Ising model on the stacked kagome lattice: how to share the energy among clusters

The infinite stacked kagome lattice consists of the integer points (x, y, z) with x and y not both even, with metric R² = x² + xy + y² + z². Each site has a spin σ = ±1, and H = Σ J σᵢσⱼ − Σ h σᵢ, counting each pair once, with couplings labelled by symmetry class.

class | R² | example | pairs per site
1 | 1 | (1,0,0) to (0,1,0), Δz = 0 | 2
1′ | 1 | (1,0,0) to (1,0,1), Δz = ±1 | 1

Bound the ground-state energy per site, E₀, for (J₁, J₁′, h) = (−2, 1, 1), (5, 5, 3) and (5, 4, 11).

With spatial averages M = ⟨σ⟩ and C = ⟨σᵢσⱼ⟩, the energy per site is E = 2J₁C₁ + J₁′C₁′ − hM. If a cluster's energy ε averages to E over its symmetry images, then E₀ ≥ min ε. Equal shares divide each coefficient by the number of such terms in the cluster. Optimized shares, from a linear program, move weight between terms that are congruent under the lattice's symmetries. Consistent marginals also allow differences of congruent products that are not in H, which average to zero too. Every bound is checked exactly on all states. The clusters need not be nested, and a site's letter also stands for its value.

sites | cluster | terms in M, C₁, C₁′ | states up to symmetry
6 | a (1,0,0), b (0,1,0), c (1,1,0), d (1,0,1), e (0,1,1), f (1,1,1) | 6, 6, 3 | 13
9 | a (1,0,0), b (0,1,0), c (1,1,0), d (1,0,1), e (0,1,1), f (1,1,1), g (1,0,2), k (0,1,2), l (1,1,2) | 9, 9, 6 | 74
12 | a (0,−1,0), b (1,−1,0), c (−1,0,0), d (1,0,0), e (−1,1,0), f (0,1,0), g (0,−1,1), k (1,−1,1), l (−1,0,1), m (1,0,1), o (−1,1,1), p (0,1,1) | 12, 12, 6 | 237
13 | a (1,0,0), b (0,1,0), c (2,1,0), d (1,2,0), e (1,0,1), f (0,1,1), g (1,1,1), k (2,1,1), l (1,2,1), m (1,0,2), o (0,1,2), p (2,1,2), r (1,2,2) | 13, 10, 8 | 1184

The 6-site cluster can be checked by hand. The table below lists its states up to symmetry, with their sums of the terms in M, C₁, C₁′, and their energies.
For (−2, 1, 1), equal shares for (M, C₁, C₁′) are (−1/6, −2/3, 1/3), which gives ε₁ ≥ −5.
For (5, 5, 3), equal shares are (−1/2, 5/3, 5/3), which gives ε₂ ≥ −25/3.
For (5, 4, 11), equal shares are (−11/6, 5/3, 4/3), which gives ε₃ ≥ −25/3.

abcdef | sums of its terms | 6ε₁ | 6ε₂ | 6ε₃
++++++ | 6, 6, 3 | −24 | 72 | 18
+++++− | 4, 2, 1 | −10 | 18 | −16
++++−− | 2, 2, −1 | −12 | 4 | −10
+++−−− | 0, 6, −3 | −30 | 30 | 36
++−++− | 2, −2, 3 | 12 | 4 | −18
++−+−+ | 2, −2, −1 | 4 | −36 | −50
++−+−− | 0, −2, 1 | 10 | −10 | −12
++−−−+ | 0, −2, −3 | 2 | −50 | −44
++−−−− | −2, 2, −1 | −8 | 16 | 34
+−−+−− | −2, −2, 3 | 16 | 16 | 26
+−−−+− | −2, −2, −1 | 8 | −24 | −6
+−−−−− | −4, 2, 1 | −2 | 42 | 72
−−−−−− | −6, 6, 3 | −12 | 108 | 150

For (−2, 1, 1), take σ = −1 only where z ≡ 0 mod 2 (6-site cell). Its moments (M, C₁, C₁′) are (0, 1, −1), so E₀ ≤ −5. The table gives a lowest state of each cluster under equal shares, and its lower bounds. Gaps, in brackets, are relative to the ordering energy (a uniformly random configuration’s energy minus this one’s), 5. Consistent marginals gain nothing over optimized shares on these clusters. An entry “same” repeats the bound to its left.

sites | lowest state | equal | optimized
6 | +++−−− | −5 | same
9 | +++−−−+++ | −16/3 (6.7%) | −5
12 | ++++++−−−−−− | −5 | same
13 | ++++−−−−−++++ | −68/13 (4.6%) | −5

So E₀ = −5. On 9 sites equal shares pick +++−−−+++, which, averaged over the cluster's symmetries, gives ⟨d⟩ = −1 but ⟨a⟩ = 1, although these are congruent.

For (5, 5, 3), take σ = −1 only where x + y + z ≡ 0 mod 2 (6-site cell). Its moments are (0, −1/3, −1), so E₀ ≤ −25/3. Gaps, in brackets, are relative to the ordering energy, 25/3. Consistent marginals gain nothing over optimized shares on these clusters.

sites | lowest state | equal | optimized
6 | ++−−−+ | −25/3 | same
9 | ++−−−+++− | −26/3 (4.0%) | −25/3
12 | +−−++−−++−−+ | −15 (80%) | same
13 | +−+−−++−++−+− | −146/13 (35%) | −25/3

So E₀ = −25/3.

For (5, 4, 11), take σ = −1 only at (1,0,0), (1,1,1), with periods (2,0,0), (0,2,0), (0,0,2) (6-site cell). Its moments are (1/3, −1/3, −1/3), so E₀ ≤ −25/3. Gaps, in brackets, are relative to the ordering energy, 25/3. Consistent marginals gain nothing over optimized shares on these clusters.

sites | lowest state | equal | optimized
6 | ++−+−+ | −25/3 | same
9 | ++−−−+++− | −77/9 (2.7%) | −25/3
12 | +−−++−−++−−+ | −14 (68%) | same
13 | +−+−−++−++−+− | −141/13 (30%) | −25/3

So E₀ = −25/3.

The linear programs for the two largest clusters took 0.08 s on 12 sites and 0.5 s on 13 sites.